Slowest relaxation of a stirred mixture of 4 species

N particles react by
2A ⇌ A + B, k = 1 forward, 3 back
A + C ⇌ B + D, k = 2 forward, 3 back
A + D ⇌ B + D, k = 1 forward, 3 back
B + C ⇌ B + D, k = 2 forward, 1 back
C + D ⇌ 2D, k = 2 forward, 1 back
at rates k·nn′/N, or k·n(n − 1)/N for like reactants. Bound the master equation's least nonzero decay rate Δ, over all compositions, as N → ∞.

All bounds are rounded outwards (lower ones down, upper ones up). The percentage width comes from the printed bounds.

Write dp/dt = −Hp/N. Detailed balance holds at A:B:C:D = 3:1:1:2, so H is similar to a sum of positive terms hᵢⱼ, one for each pair of particles. It conserves n(C) + n(D). Two particles: H = [[2,−3], [−2,3]] on AA,AB; H = [[2,0,0,−3], [0,1,0,−3], [0,0,2,−1], [−2,−1,−2,7]] on AC,AD,BC,BD; H = [[2,−2], [−2,2]] on CD,DD; and H = 0 on any other pair. So a pair term has norm at most 8.606.

Upper bounds. The fractions obey a′ = −a² + 3ab − 2ac − ad + 6bd, b′ = a² − 3ab + 2ac + ad − 6bd, c′ = −2ac − 2bc + 4bd − 2cd + d², d′ = 2ac + 2bc − 4bd + 2cd − d². Near an equilibrium, linear observables are eigenfunctions up to an error of order 1/√N, so each nonzero eigenvalue x of the linearized dynamics is at least Δ. Among the species present, its matrix is minus the Jacobian. For absent species it is instead minus the rate matrix of one such particle in that background, which counts as lost when a reaction leaves two of them. A search for equilibria with low x gave these examples. By composition A:B:C:D,
0:1:0:0 has [[3,0,0,0], [0,0,0,0], [0,0,2,−1], [0,0,−2,7]], x(x − 3)(x² − 9x + 12) = 0, so Δ ≤ (9 − √33)/2 ≤ 1.62772.
0:0:1:0 has [[2,0,0,0], [0,2,0,0], [0,0,0,0], [0,0,0,2]], x(x − 2)³ = 0, so Δ ≤ 2.
3:1:0:0 has [[3,−9,0,0], [−3,9,0,0], [0,0,8,−4], [0,0,−8,4]]/4, x²(x − 3)² = 0, so Δ ≤ 3.
0:0:1:2 has [[4,−12,0,0], [−4,12,0,0], [0,0,4,−2], [0,0,−4,2]]/3, x²(x − 2)(3x − 16) = 0, so Δ ≤ 2.
3:1:2:4 has [[11,−33,6,−3], [−11,33,−6,3], [4,−12,16,−8], [−4,12,−16,8]]/10, x²(25x² − 170x + 228) = 0, so Δ ≤ (17 − √61)/5 ≤ 1.838.
3:1:1:2 has [[7,−21,6,−3], [−7,21,−6,3], [2,−6,12,−6], [−2,6,−12,6]]/7, x²(49x² − 322x + 432) = 0, so Δ ≤ (23 − √97)/7 ≤ 1.879.

Lower bounds. H² sums products of pair terms that coincide (≥ 0), share one particle (T) or are disjoint (R ≥ 0). If T + tR ≥ κH for n particles and some fixed t, averaging over the n-subsets of N particles gives T + tR(n − 3)/(N − 3) ≥ κH(N − 2)/(n − 2). For large N the left side is at most H², so Δ ≥ κ/(n − 2). For n = 3, κ is the least generalized eigenvalue away from the zero mode. On the classes of connected states on which H acts:
AAA,AAB,ABB: H = [[6,−6,0], [−6,8,−6], [0,−2,6]], T = [[42,−54,36], [−54,72,−54], [12,−18,18]], (κ − 1)(κ − 9) = 0, κ = 1
AAC,AAD,ABC,ABD,BBC,BBD: H = [[6,0,−3,−3,0,0], [0,4,0,−6,0,0], [−2,0,7,−1,0,−6], [−4,−4,−2,11,0,−6], [0,0,0,0,4,−2], [0,0,−2,−1,−4,14]], T = [[24,6,−24,−21,0,36], [12,22,6,−51,0,36], [−16,2,38,0,12,−66], [−28,−34,0,86,12,−90], [0,0,2,1,12,−18], [8,4,−22,−15,−36,102]], 10κ⁵ − 217κ⁴ + 1617κ³ − 4894κ² + 5500κ − 1848 = 0, κ = 0.5901
ACC,ACD,ADD,BCC,BCD,BDD: H = [[4,0,0,0,−3,0], [0,5,−2,0,−3,−6], [0,−2,4,0,0,−6], [0,0,0,4,−1,0], [−4,−1,0,−4,11,−4], [0,−2,−2,0,−4,16]], T = [[8,0,0,0,−18,12], [0,22,−4,0,−6,−48], [0,−4,16,0,24,−60], [0,0,0,8,−6,4], [−24,−2,8,−24,82,−76], [16,−16,−20,16,−76,168]], (κ − 2)(25κ⁴ − 484κ³ + 2592κ² − 4048κ − 336) = 0, κ = −0.07895
CCD,CDD,DDD: H = [[4,−2,0], [−4,6,−6], [0,−4,6]], T = [[8,−12,12], [−24,44,−48], [16,−32,36]], κ² − 8κ + 4 = 0, κ = 4 − 2√3
That proves nothing.
For n = 4, t = 1, κ is the least generalized eigenvalue away from the zero mode. On the classes of connected states on which H acts:
AAAA,AAAB,AABB,ABBB: H = [[12,−9,0,0], [−12,15,−12,0], [0,−6,14,−9], [0,0,−2,9]], T + R = [[192,−198,108,0], [−264,330,−288,108], [72,−144,216,−162], [0,12,−36,54]], (κ − 10)(κ² − 25κ + 54) = 0, κ = (25 − √409)/2
the 8 states connected to AAAC: κ = 1.911
the 9 states connected to AACC: κ = 1.847
the 8 states connected to ACCC: (κ − 4)(39κ⁶ − 2622κ⁵ + 65038κ⁴ − 751174κ³ + 4084920κ² − 8871808κ + 3801600) = 0, κ = 0.5577
CCCD,CCDD,CDDD,DDDD: H = [[6,−2,0,0], [−6,10,−6,0], [0,−8,12,−12], [0,0,−6,12]], T + R = [[24,−24,12,0], [−72,120,−108,72], [48,−144,216,−240], [0,48,−120,168]], (κ − 8)(κ² − 20κ + 24) = 0, κ = 10 − 2√19
So Δ ≥ 0.278.

Lower bounds on Δ as n grows. Knabe's version uses only the n-particle gap ε and the pair term's norm, and the other columns are κ/(n − 2):
n | largest matrix | gap ε of H ≥ | Knabe (ε − 8.606)/(n − 2) | t = 0 | t = 1 | t = 100 | seconds
3 | 6 | 2.473 | none | fails (≈ −0.079) | fails (≈ −0.079) | fails (≈ −0.079) | 0.02
4 | 9 | 3.654 | none | 0.153 | 0.278 | 0.985 | 0.05
5 | 12 | 4.971 | none | 0.281 | 0.518 | 1.33 | 0.06
7 | 20 | 8.045 | none | 0.420 | 0.851 | 1.6239 | 0.07
10 | 36 | 13.63 | 0.628 | 0.511 | 1.18 | 1.6265 | 0.1
15 | 72 | 22.57 | 1.07 | 0.535 | 1.48 | 1.62704 | 0.3
25 | 182 | 38.86 | 1.31 | 0.535 | 1.602 | 1.62735 | 2

So 1.62735 ≤ Δ ≤ 1.62772, a width of 0.023% of the upper bound. A worst state (uncertified) at n = 25, t = 100 has mean composition ≈0:96:4:<1%, against 0:100:0:0% for the best equilibrium above.